Rydberg blockade on a line of 27, at detuning Δ = −1

27 atoms are numbered along a line, and atoms up to three places apart are blockaded. No such pair may be doubly excited. In units of half the Rabi frequency, H = −Σ σˣᵢ − Δk on the allowed configurations, where k counts excited atoms and Δ = −1. Bound the lowest energy E₀.

Bounds, including those on Hψ/ψ, ⟨k⟩ and the cliques' levels, are rounded outwards (lower ones down, upper ones up). Widths come from the printed bounds.

Keeping the blockade only inside the cliques {1,2,3,4}, {5,6,7,8}, {9,10,11,12}, {13,14,15,16}, {17,18,19,20}, {21,22,23,24}, {25,26,27} enlarges the space, which can only lower the energy. Each clique is then a superatom whose drive grows as √size, with lowest level −(−1 + √(1 + 4×4))/2 > −1.562 and −(−1 + √(1 + 4×3))/2 > −1.303, so E₀ ≥ −6×1.562 − 1.303 = −10.675.

Off-diagonal elements are ≤ 0, so E₀ ≥ min Hψ/ψ for any ψ > 0 (Barta). The N(k) configurations with k excitations leave at most F(k) atoms free to be excited. Take ψ = 0.4ᵏ. Then Hψ/ψ (last column) is lowest for an excited set that leaves the most free:
k | N | such a set | its free atoms | F | −k/0.4 + k − 0.4F ≥
0 | 1 | {} | {1…27} | 27 | −10.8
1 | 27 | {1} | {5…27} | 23 | −10.7
2 | 276 | {1,5} | {9…27} | 19 | −10.6
3 | 1330 | {1,5,9} | {13…27} | 15 | −10.5
4 | 3060 | {1,5,9,13} | {17…27} | 11 | −10.4
5 | 3003 | {1,5,9,13,17} | {21…27} | 7 | −10.3
6 | 924 | {1,5,9,13,17,21} | {25,26,27} | 3 | −10.2
7 | 36 | {1,5,9,13,17,21,25} | {} | 0 | −10.5
So this ψ gives E₀ ≥ −10.80. From above, ψ = 0.35ᵏ weights the rows by N×0.1225ᵏ, mostly k = 0 (8.6%), k = 1 (28.3%), k = 2 (35.5%), k = 3 (21.0%) and k = 4 (5.9%). The unrounded weights give ⟨k⟩ ≥ 1.895, so E₀ ≤ −(−1 + 2/0.35)⟨k⟩ ≤ −8.93.

Now let ψ be any function of k. Barta gives E₀ ≥ −10.55 if every ratio r(k) = ψ(k+1)/ψ(k) has F(k)r(k) ≤ 10.55 + k − k/r(k−1). Rounding each down:
  r(0) = 10.55/27 → 0.3907
  r(1) = (10.55 + 1 − 1/0.3907)/23 → 0.3908
  r(2) = (10.55 + 2 − 2/0.3908)/19 → 0.3911
  r(3) = (10.55 + 3 − 3/0.3911)/15 → 0.3919
  r(4) = (10.55 + 4 − 4/0.3919)/11 → 0.3948
  r(5) = (10.55 + 5 − 5/0.3948)/7 → 0.4121
  r(6) = (10.55 + 6 − 6/0.4121)/3 → 0.6634
and finally 10.55 + 7 − 7/0.6634 ≈ 7.0 ≥ 0. This is a tridiagonal eigenproblem with squared off-diagonals (k+1)F(k) = 27, 46, 57, 60, 55, 42, 21. Rayleigh's upper bound replaces F(k) by its mean (k+1)N(k+1)/N(k), giving 27, 2²×276/27 ≈ 40.9, 3²×1330/276 ≈ 43.4, 4²×3060/1330 ≈ 36.8, 5²×3003/3060 ≈ 24.5, 6²×924/3003 ≈ 11.1, 7²×36/924 ≈ 1.91.

Or each excited atom brings its own factor:
atoms | neighbours | factor | true occupation ≈
1, 27 | 1: {2,3,4} | 0.4 | 0.13
2, 26 | 2: {1,3,4,5} | 0.4 | 0.09
3, 25 | 3: {1,2,4,5,6} | 0.4 | 0.07
4, 24 | 4: {1,2,3,5,6,7} | 0.36 | 0.05
5, 23 | 5: {2,3,4,6,7,8} | 0.4 | 0.06
6, 22 | 6: {3,4,5,7,8,9} | 0.4 | 0.07
7, 21 | 7: {4,5,6,8,9,10} | 0.4 | 0.07
8, 20 | 8: {5,6,7,9,10,11} | 0.36 | 0.06
9, 19 | 9: {6,7,8,10,11,12} | 0.4 | 0.06
10, 18 | 10: {7,8,9,11,12,13} | 0.4 | 0.06
11, 17 | 11: {8,9,10,12,13,14} | 0.4 | 0.07
12, 16 | 12: {9,10,11,13,14,15} | 0.36 | 0.07
13, 15 | 13: {10,11,12,14,15,16} | 0.4 | 0.06
14 | 14: {11,12,13,15,16,17} | 0.4 | 0.06
Of the 8657 configurations, none is worse than the first of these three:
  {4,8,12,16,20,24} excited, none free: 6 − 6/0.36 ≥ −10.667
  none excited, all free: −21×0.4 − 6×0.36 ≥ −10.560
  {2,6,10,14,18,22,26} excited, none free: 7 − 7/0.4 ≥ −10.500
So E₀ ≥ −10.667, against −10.80 with one factor.

Barta's and Rayleigh's bounds, each optimized separately, with parameters counted after symmetry and widths relative to the 8.9945 that driving provably gains:
  ψ(k), from the two tridiagonal eigenvalues (7 parameters): [−10.5408, −8.9405], 18%
  a factor per excited atom (14 parameters, 0.1 s): [−10.5509, −8.9756], 18%
  × a function of k (20 parameters, 0.2 s): [−9.9621, −8.9787], 11%
  × a factor per free atom (33 parameters, 0.8 s): [−9.0548, −8.9940], 0.68%
  × pair factors at distance 2 in the blockade graph (54 parameters, 7 s): [−9.0227, −8.9942], 0.32%
  eigenvector (all 8657 configurations): [−8.9946, −8.9945]

Eigenvectors also give E₀ ≥ −8.5355 at Δ = −1.25 and −9.4892 at −0.75. By concavity in Δ, the ground state's ⟨k⟩ lies between 4(8.9945 − 8.5355) = 1.836 and 4(9.4892 − 8.9945) = 1.9788.